A ring of 10 squares around 1/3 of a flux quantum

A B C · ·
D ○ E F G
H I J · ·

A flux f = 1/3 threads the hole ○, and the lettered unit squares are field-free, with Neumann walls. Bound the lowest eigenvalue λ₁ of the continuum magnetic Laplacian.

Bounds, including those on the difference between two levels, are rounded outwards (lower ones down, upper ones up). Gaps and that difference come from the printed bounds.

For an upper bound, let ψ have constant modulus, and let its phase change only across the strips from the hole to the outside: B, D and I of length 1; EFG of length 3. They add like resistors, to Σ1/length = 10/3, so λ₁ ≤ (2π/3)²/(10×10/3) ≤ 0.132.

From below, split ψ into its means on the squares and a remainder, which costs at least π². That gives 1/λ₁ ≤ 1/a + 1/π², where a is the lowest level of the squares' graph Laplacian, with the phase 2π/3 on HI. Less 0.0514, that matrix has these Gaussian pivots:

square | neighbours | diagonal | pivot
A | B D | 1.9486 | 1.949
B | A C | 1.9486 | 1.435
C | B E | 1.9486 | 1.252
D | A H | 1.9486 | 1.150
E | C F J | 2.9486 | 2.079
F | E G | 1.9486 | 1.468
G | F | 0.9486 | 0.267
H | D I | 1.9486 | 1.015
I | H J | 1.9486 | 0.963
J | E I | 1.9486 | 0.00083

All 10 are positive, so a > 0.0514 and λ₁ ≥ 0.0511. On Crouzeix–Raviart triangles of diameter h:

h | edges | Liu's bound | linear Ritz | gap/Ritz | time
1 | 70 | 0.0592 | 0.0792 | 25% | 10 ms
1/2 | 260 | 0.0638 | 0.0719 | 11% | 20 ms
1/4 | 1000 | 0.0660 | 0.0692 | 4.6% | 40 ms
1/8 | 3920 | 0.0668 | 0.0682 | 2.1% | 0.1 s

Given Liu's bound on a higher level, Lehmann–Goerisch with quartic elements encloses two.

f | graph bound | given | λ₁ | λ₂ | strips' bound
1/16 | 0.00191 | λ₃ ≥ 0.747 | 0.002518 to 0.002519 | 0.3615 to 0.3616 | 3π²/6400 ≤ 0.00463
1/8 | 0.00764 | λ₃ ≥ 0.719 | 0.01002 to 0.01003 | 0.3500 to 0.3501 | 3π²/1600 ≤ 0.0186
1/4 | 0.0298 | λ₃ ≥ 0.662 | 0.03918 to 0.03919 | 0.3056 to 0.3057 | 3π²/400 ≤ 0.0741
1/3 | 0.0511 | λ₃ ≥ 0.637 | 0.06750 to 0.06752 | 0.2650 to 0.2651 | π²/75 ≤ 0.132
3/8 | 0.0629 | λ₃ ≥ 0.629 | 0.08326 to 0.08327 | 0.2440 to 0.2441 | 27π²/1600 ≤ 0.167
7/16 | 0.0799 | λ₃ ≥ 0.622 | 0.1057 to 0.1059 | 0.2158 to 0.2159 | 147π²/6400 ≤ 0.227
1/2 | 0.0883 | λ₃ ≥ 0.619 | 0.1170 to 0.1171 | 0.2025 to 0.2026 | 3π²/100 ≤ 0.297

At f = 1/2 they avoid crossing by 0.0854 to 0.0856, and the lower quartic state has these probabilities, in percent and uncertified:

 1.7  5.7 11.5    ·    ·
 0.2    ○ 14.0 21.1 26.9
 1.7  5.7 11.5    ·    ·